A particle in a floor plan of ten rectangles

· · A B
C D E F
G H · ·
I J · ·

The columns are 1, 2, 1 and 2 wide, and the rows, from the top, 1, 1, 2 and 3 high. Bound the lowest eigenvalue λ of the continuum −∇² in the lettered region, with ψ = 0 on its walls. Is the five-point finite-difference eigenvalue a bound here?

Bounds are rounded outwards (lower ones down, upper ones up). Gaps and percentages come from the printed bounds.

Enlarging the region lowers λ, so the enclosing 6×7 box gives λ ≥ π²(1/36 + 1/49) ≥ 0.4755. Rounding it into a disc of the same area 24 also lowers it (Faber–Krahn), so λ ≥ 2.4048²π/24 ≥ 0.7570. Along a wall-to-wall chord of length ℓ, the kinetic energy is at least π²/ℓ² per unit probability. Summed over the axis-parallel chords through a point, 1/ℓ² is 1/36 + 1/36 = 1/18 in C and D; 1/36 + 1/9 = 5/36 in G, H, I and J; 1/36 + 1/4 = 5/18 in E and F; 1/9 + 1/4 = 13/36 in A and B. So λ ≥ π²/18 ≥ 0.5483.

The inscribed 3×6 rectangle CDGHIJ gives λ ≤ 5π²/36 ≤ 1.371.

Hersch's method gives each shared edge its own number p, and adds p∫ψ² over that edge to the energy on one side and −p∫ψ² on the other, which changes nothing in total. Each rectangle then separates into intervals with these Robin coefficients at their ends (∞ at walls), and λ is at least the lowest rectangle's level. The table gives each interval's two coefficients and its ground state, with rounded constants and coordinates measured within the rectangle, and adds up the exact levels, each rounded down.

rectangle | x ends: ground state | y ends: ground state | level ≥
A | (∞, 1.299): sin(2.12x) | (−1.876, ∞): sinh(1.77(1−y)) | 4.4962 − 3.1339 = 1.3623
B | (−1.299, ∞): sinh(1.28(2−x)) | (0.288, ∞): sin(1.74(1−y)) | −1.6482 + 3.0111 = 1.3629
C | (∞, −0.553): sin(1.11x) | (−0.954, ∞): sin(0.370(1−y)) | 1.2272 + 0.1367 = 1.3639
D | (0.553, 1.905): sin(0.859(2−x) + 0.42) | (−0.783, ∞): sin(0.790(1−y)) | 0.7385 + 0.6234 = 1.3619
E | (−1.905, 0.793): cosh(1.94(1−x) + 0.43) | (∞, 1.876): sin(2.26y) | −3.7574 + 5.1210 = 1.3636
F | (−0.793, ∞): sinh(0.703(2−x)) | (∞, −0.288): sin(1.36y) | −0.4945 + 1.8563 = 1.3618
G | (∞, −0.617): sin(1.03x) | (0.021, 0.954): sin(0.545(2−y) + 0.52) | 1.0648 + 0.2971 = 1.3619
H | (0.617, ∞): sin(1.05(2−x)) | (0.01, 0.783): sin(0.508(2−y) + 0.58) | 1.1042 + 0.2577 = 1.3619
I | (∞, −0.602): sin(1.05x) | (∞, −0.021): sin(0.510y) | 1.1032 + 0.2599 = 1.3631
J | (0.602, ∞): sin(1.05(2−x)) | (∞, −0.01): sin(0.517y) | 1.0950 + 0.2674 = 1.3624

Hence λ ≥ 1.3618, set by F. Subdividing tightens this. Each row below uses the optimal p on its grid for the lower bound, and Rayleigh–Ritz with piecewise biquadratic functions for the upper one. Graded parts grow as 1:3:5:… from both ends.

parts per side | numbers p | functions | lower | upper | gap/upper | time
1 | 12 | 25 | 1.3623 | 1.3788 | 1.2% | 8 ms
2 equal | 64 | 129 | 1.3652 | 1.3690 | 0.28% | 20 ms
4 equal | 288 | 577 | 1.3665 | 1.3679 | 0.10% | 40 ms
8 equal | 1216 | 2433 | 1.36711 | 1.36768 | 0.042% | 0.1 s
8 graded | 1216 | 2433 | 1.36737 | 1.36764 | 0.020% | 0.1 s
16 graded | 4992 | 9985 | 1.367541 | 1.367615 | 0.0054% | 0.6 s

The certificate's 1.3618 closes 99.0% of the gap between Faber–Krahn's 0.7570 and the upper bound 1.367615.

On a box, the five-point Laplacian always underestimates λ. On this region it gives, in floating point:

spacing | inner points | eigenvalue | verdict
1/2 | 71 | 1.343132 | too low
1/3 | 178 | 1.357083 | too low
1/4 | 333 | 1.361875 | too low
1/6 | 787 | 1.365208 | too low
1/8 | 1433 | 1.366332 | too low
1/12 | 3301 | 1.367100 | too low
1/16 | 5937 | 1.367352 | too low
1/24 | 13513 | 1.367518 | too low

So it is not an upper bound, and these grids don't refute it as a lower one.